An exciton in a polarizable monolayer in a magnetic field

The Rytova–Keldysh attraction with screening length r₀ = 1 is v = ∫₀^∞ e^(−t) dt/√(r² + t²). In excitonic units the relative motion in the continuum plane has H = −½∇² + V, with V = −v + 0.125r² for equal masses and zero pseudomomentum in a field B = 1. Enclose E, the lowest level with angular momentum m = 3.

Bounds are rounded outwards (lower ones down, upper ones up), and coefficients so as to lower each tangent and raise the parabola. Gaps and percentages come from the printed numbers.

On radial functions, with measure r dr, H = −½(d²/dr² + (1/r)d/dr) + 4.5/r² + V. Near 0, v ≈ ln(1.123/r) + r, and far out v ≈ 1/r − 1/r³. Since V ≥ −1/r, the Coulomb level with no nodes, n = 7/2, gives E ≥ −1²/(2·3.5²) = −2/49. V is convex in 1/r, so it lies above its tangent at r = 2.6, 2.49 − 5.195/r. Hence E ≥ 2.49 − 5.195²/(2·3.5²) ≥ 1.388. V is concave in r², so it lies below the parabola −0.49 + 0.1456r² that touches at r = 2.7. Its frequency is ω = √0.2912, so E ≤ −0.49 + 4ω ≤ 1.669.

The positive function ψ = r³ (r + 35)^(665) exp(−19.11r) has
  Hψ/ψ = V − 182.59605 + 0.385/r + 12774.65/(r + 35) − 220780/(r + 35)².
Interval arithmetic shows that this exceeds 1.62 everywhere, so by Barta's theorem E does too.
Some values, each from the unrounded v:
r | r·v | V | tangent | parabola | Hψ/ψ
0.08 | 0.217 | −2.71 | −62.4 | −0.489 | 4.25
0.3 | 0.470 | −1.55 | −14.8 | −0.477 | 1.84
0.7 | 0.673 | −0.901 | −4.93 | −0.419 | 1.66
1 | 0.755 | −0.630 | −2.71 | −0.344 | 1.66
2 | 0.881 | 0.0594 | −0.108 | 0.0924 | 1.65
3 | 0.930 | 0.815 | 0.758 | 0.820 | 1.63
4 | 0.955 | 1.76 | 1.19 | 1.84 | 1.66
7 | 0.982 | 5.98 | 1.75 | 6.64 | 2.44
10 | 0.991 | 12.4 | 1.97 | 14.1 | 4.70

Temple's E ≥ ⟨H⟩ − variance/(ρ − ⟨H⟩) needs a floor ρ under all but one level of m = 3. The tangent at r = 2.9, with n = 9/2, gives 3.118 − 6.922²/(2·4.5²) ≥ 1.934. Counting nodes in a staircase below V gives ρ = 2.62. The trial φ = r³ (1 + 1.8r)exp(−1.8r) has Hφ = r³ (12.96 − 2.916r)exp(−1.8r) + Vφ, so ⟨H⟩ ≈ 1.08000 − 0.37287 + 0.99023 = 1.69736, the first term being kinetic, with variance 0.138. Subtracting 0.138/0.923 gives E ≥ 1.54.

Lehmann's and Ritz's bounds from r³ (1 + αr)exp(−αr), with a geometric sequence of α chosen afresh in each row. The moments (uncertified) are Ritz's, and the variance is that of the mixture with the highest Temple bound. Gaps are relative to the last ⟨v⟩.
functions | first α | ratio | ⟨r⟩ | ⟨v⟩ | variance | lower | upper | gap/⟨v⟩ | seconds, given the α
1 | 1.8 | – | 2.67 | 0.373 | 0.14 | 1.54 | 1.70 | 0.43 | 0.007
2 | 2 | 1.3 | 2.69 | 0.365 | 0.050 | 1.609 | 1.660 | 0.14 | 0.01
3 | 2.3 | 1.2 | 2.65 | 0.367 | 0.019 | 1.627 | 1.646 | 0.052 | 0.01
5 | 2 | 1.2 | 2.62 | 0.369 | 0.011 | 1.6354 | 1.6404 | 0.014 | 0.01
8 | 2 | 1.2 | 2.63 | 0.368 | 0.0011 | 1.63886 | 1.63943 | 0.0015 | 0.02
12 | 0.9 | 1.2 | 2.63 | 0.368 | 3.3e-5 | 1.639260 | 1.639289 | 7.9e-5 | 0.03
17 | 0.5 | 1.2 | 2.63 | 0.368 | 1.0e-5 | 1.6392782 | 1.6392868 | 2.3e-5 | 0.04

So 1.6392782 ≤ E ≤ 1.6392868. Half of the variance comes from r < 2.7 with one function, and from r < 6.7 with 17. Relative to ⟨v⟩, the earlier lower bounds fall short of the best upper one by 457% (Coulomb), 68% (tangent) and 5.2% (Barta).

Some low levels:
m, level | tangent | parabola | lower | upper
0, 1 | −0.671 | −0.139 | −0.36150 | −0.36146
1, 1 | 0.223 | 0.5418 | 0.46244 | 0.46245
0, 2 | 0.223 | 1.121 | 0.92686 | 0.92698
2, 1 | 0.835 | 1.121 | 1.07693 | 1.07696
1, 2 | 0.835 | 1.669 | 1.55007 | 1.55024
0, 3 | 0.835 | 2.202 | 2.01941 | 2.02031
So 2p lies at least 0.464 below 2s.